A sum of squares for the Ising model in a tilted field on two triangles that share a side

Each site has a spin ½ with Pauli matrices X, Y, Z, and a string is a product of these. Enclose the lowest eigenvalue E₀ of
  (a) H = −Z₁Z₂ − Z₁Z₃ + 2Z₂Z₃ − Z₂Z₄ − Z₃Z₄ − X₁ − 2X₂ − 2X₃ − X₄ − Z₁ − 2Z₂ − 2Z₃ − Z₄
  (b) H = Z₁Z₂ + Z₁Z₃ + 3Z₂Z₃ + Z₂Z₄ + Z₃Z₄ − 4X₁ − 3X₂ − 3X₃ − 4X₄ − Z₁ − Z₂ − Z₃ − Z₄
  (c) H = −2Z₁Z₂ − 2Z₁Z₃ + 3Z₂Z₃ − 2Z₂Z₄ − 2Z₃Z₄ − 2X₁ − 2X₂ − 2X₃ − 2X₄ − Z₁ − 2Z₂ − 2Z₃ − Z₄

Bounds are rounded outwards (lower ones down, upper ones up). Unless stated otherwise, percentages come from the rounded numbers as printed.

(a) Giving each term its own lowest eigenvalue, E₀ ≥ −18. The aim is to write the energy as a constant plus squares A†A, whose means cannot be negative. H is unchanged by the site permutations (1 4) and (2 3). Average the ground state over the group that these generate, and write ≃ between operators that then have equal means. Then H ≃ −4Z₁Z₂ + 2Z₂Z₃ − 2X₁ − 4X₂ − 2Z₁ − 4Z₂. In A†A, two strings with real coefficients leave a cross term only if they commute, and a relative factor i reverses that. Take
  A₁ = 2 + 6Z₂Z₃ − 3Z₂Z₄ − 3Z₂ − 4iZ₂Y₃
    A₁†A₁ = 74 + 24Z₂Z₃ − 12Z₂Z₄ − 12Z₂ − 36Z₃Z₄ − 36Z₃ − 48X₃ + 18Z₄ ≃ 74 + 24Z₂Z₃ − 48Z₁Z₂ − 48Z₂ − 48X₂ + 18Z₁
  A₂ = 4 − 2X₄ − 3Z₄
    A₂² = 29 − 16X₄ − 24Z₄ ≃ 29 − 16X₁ − 24Z₁
Let W = 2A₁†A₁ + 3A₂², and compare it with the energy term by term:
operator | coefficient in W | in 24H
Z₁Z₂ | 2·(−48) = −96 | −96
Z₂Z₃ | 2·24 = 48 | 48
X₁ | 3·(−16) = −48 | −48
X₂ | 2·(−48) = −96 | −96
Z₁ | 2·18 + 3·(−24) = −36 | −48
Z₂ | 2·(−48) = −96 | −96
1 | 2·74 + 3·29 = 235 | 0
So 24H ≃ W − 235 − 12Z₁. As ⟨W⟩ ≥ 0 and no string's mean exceeds 1 in size, E₀ ≥ (−235 − 12)/24 = −247/24 ≥ −10.2917.

For an upper bound, take these blocks side by side (unnormalized, with Z = 1 on ↑):
  5|↑⟩ + |↓⟩ on site 1, with ⟨X₁⟩ = 5/13, ⟨Z₁⟩ = 12/13
  7|↑↑⟩ + 3|↑↓⟩ + 3|↓↑⟩ + |↓↓⟩ on sites 2 and 3, with ⟨X₂⟩ = ⟨Z₂⟩ = ⟨X₃⟩ = ⟨Z₃⟩ = 12/17, ⟨Z₂Z₃⟩ = 8/17
  5|↑⟩ + |↓⟩ on site 4, with ⟨X₄⟩ = 5/13, ⟨Z₄⟩ = 12/13
A term's mean is the product of its parts' means in the blocks. This gives ⟨H⟩ = −(12/13)·(12/17) − (12/13)·(12/17) + 2·(8/17) − (12/17)·(12/13) − (12/17)·(12/13) − 5/13 − 2·(12/17) − 2·(12/17) − 5/13 − 12/13 − 2·(12/17) − 2·(12/17) − 12/13 = −2194/221 ≤ −9.9276.

Hence −10.2917 ≤ E₀ ≤ −9.9276, a gap of 3.7% of the trial energy's depth below the spectrum's mean (at 0). Numerically (uncertified) E₀ ≈ −9.9783, so the lower bound has 86% of the slack. Of the unrounded lower bound's slack in the ground state, in shares rounded to add up, the squares in turn hold 59%, 27%, and the leftover terms 14%.

(b) Term by term, E₀ ≥ −25. Average as before. Then H ≃ 4Z₁Z₂ + 3Z₂Z₃ − 8X₁ − 6X₂ − 2Z₁ − 2Z₂. Take
  A₁ = 1 + Z₂Z₃ + 4Z₃Z₄ − Z₃ − 4iZ₃Y₄
    A₁†A₁ = 35 + 2Z₂Z₃ + 8Z₃Z₄ − 2Z₃ + 8Z₂Z₄ − 2Z₂ − 8Z₄ − 32X₄ ≃ 35 + 2Z₂Z₃ + 16Z₁Z₂ − 4Z₂ − 8Z₁ − 32X₁
  A₂ = 3 + 9Z₂Z₃ − Z₂ − 8iZ₂Y₃
    A₂†A₂ = 155 + 54Z₂Z₃ − 6Z₂ − 18Z₃ − 144X₃ ≃ 155 + 54Z₂Z₃ − 24Z₂ − 144X₂
Let W = 6A₁†A₁ + A₂†A₂:
operator | in W | in 24H
Z₁Z₂ | 6·16 = 96 | 96
Z₂Z₃ | 6·2 + 54 = 66 | 72
X₁ | 6·(−32) = −192 | −192
X₂ | −144 | −144
Z₁ | 6·(−8) = −48 | −48
Z₂ | 6·(−4) − 24 = −48 | −48
1 | 6·35 + 155 = 365 | 0
So 24H ≃ W − 365 + 6Z₂Z₃. Thus E₀ ≥ (−365 − 6)/24 = −371/24 ≥ −15.4584.

For an upper bound, take these blocks side by side:
  5|↑⟩ + 4|↓⟩ on site 1, with ⟨X₁⟩ = 40/41, ⟨Z₁⟩ = 9/41
  3|↑↑↑⟩ + 3|↑↑↓⟩ + 5|↑↓↑⟩ + 4|↑↓↓⟩ + 5|↓↑↑⟩ + 4|↓↑↓⟩ + 3|↓↓↑⟩ + 2|↓↓↓⟩ on sites 2, 3 and 4, with ⟨X₂⟩ = ⟨X₃⟩ = 100/113, ⟨Z₂⟩ = ⟨Z₃⟩ = 5/113, ⟨X₄⟩ = 110/113, ⟨Z₄⟩ = 23/113, ⟨Z₂Z₃⟩ = −51/113, ⟨Z₂Z₄⟩ = ⟨Z₃Z₄⟩ = −5/113
This gives ⟨H⟩ = (9/41)·(5/113) + (9/41)·(5/113) + 3·(−51/113) − 5/113 − 5/113 − 4·(40/41) − 3·(100/113) − 3·(100/113) − 4·(110/113) − 9/41 − 5/113 − 5/113 − 23/113 ≤ −15.0405.

Hence −15.4584 ≤ E₀ ≤ −15.0405, a gap of 2.8% of the trial energy's depth below the spectrum's mean (at 0). Numerically E₀ ≈ −15.1129, so the lower bound has 83% of the slack. The squares hold 29%, 27%, and the leftover terms 44%.

(c) Term by term, E₀ ≥ −25. Average as before. Then H ≃ −8Z₁Z₂ + 3Z₂Z₃ − 4X₁ − 4X₂ − 2Z₁ − 4Z₂. Take
  A₁ = 6 − 10X₂ + Z₃ − 9iY₂ − 3iZ₂Y₄
    A₁†A₁ = 227 − 120X₂ + 12Z₃ − 20X₂Z₃ − 180Z₂ + 60Y₂Y₄ ≃ 227 − 120X₂ − 168Z₂ − 20Z₂X₃ + 60Y₁Y₂
  A₂ = 4Z₁Z₃ + 3Z₂Z₃ − X₁ + 12Z₁ − 9Z₂ − 8Z₃ − 8iY₁ + 4iY₂ + iY₁Z₂
    A₂†A₂ = 396 − 190Z₁Z₂ + 42Z₃ − 80Z₁ − 48X₁Z₃ + 2X₁Z₂Z₃ − 64Z₂ + 24X₂Z₃ + 42X₁Z₂ − 192Z₁Z₃ − 192X₁ + 144Z₂Z₃ − 72X₂ − 64Y₁Y₂ ≃ 396 − 382Z₁Z₂ − 22Z₂ − 80Z₁ − 6X₁Z₂ + 2X₁Z₂Z₃ + 24Z₂X₃ − 192X₁ + 144Z₂Z₃ − 72X₂ − 64Y₁Y₂
Let W = A₁†A₁ + A₂†A₂:
operator | in W | in 48H
Z₁Z₂ | −382 | −384
Z₂Z₃ | 144 | 144
X₁ | −192 | −192
X₂ | −120 − 72 = −192 | −192
Z₁ | −80 | −96
Z₂ | −168 − 22 = −190 | −192
Z₂X₃ | −20 + 24 = 4 | 0
Y₁Y₂ | 60 − 64 = −4 | 0
X₁Z₂ | −6 | 0
X₁Z₂Z₃ | 2 | 0
1 | 227 + 396 = 623 | 0
So 48H ≃ W − 623 − 2Z₁Z₂ − 16Z₁ − 2Z₂ − 4Z₂X₃ + 4Y₁Y₂ + 6X₁Z₂ − 2X₁Z₂Z₃. Thus E₀ ≥ (−623 − 2 − 16 − 2 − 4 − 4 − 6 − 2)/48 = −659/48 ≥ −13.7292.

For an upper bound, take these blocks side by side:
  4|↑⟩ + |↓⟩ on site 1, with ⟨X₁⟩ = 8/17, ⟨Z₁⟩ = 15/17
  3|↑↑⟩ + |↑↓⟩ + |↓↑⟩ on sites 2 and 3, with ⟨X₂⟩ = ⟨X₃⟩ = 6/11, ⟨Z₂⟩ = ⟨Z₃⟩ = 9/11, ⟨Z₂Z₃⟩ = 7/11
  4|↑⟩ + |↓⟩ on site 4, with ⟨X₄⟩ = 8/17, ⟨Z₄⟩ = 15/17
This gives ⟨H⟩ = −2·(15/17)·(9/11) − 2·(15/17)·(9/11) + 3·(7/11) − 2·(9/11)·(15/17) − 2·(9/11)·(15/17) − 2·(8/17) − 2·(6/11) − 2·(6/11) − 2·(8/17) − 15/17 − 2·(9/11) − 2·(9/11) − 15/17 = −2425/187 ≤ −12.9679.

Hence −13.7292 ≤ E₀ ≤ −12.9679, a gap of 5.9% of the trial energy's depth below the spectrum's mean (at 0). Numerically E₀ ≈ −13.1281, so the lower bound has 79% of the slack. The squares hold 26%, 12%, and the leftover terms 62%.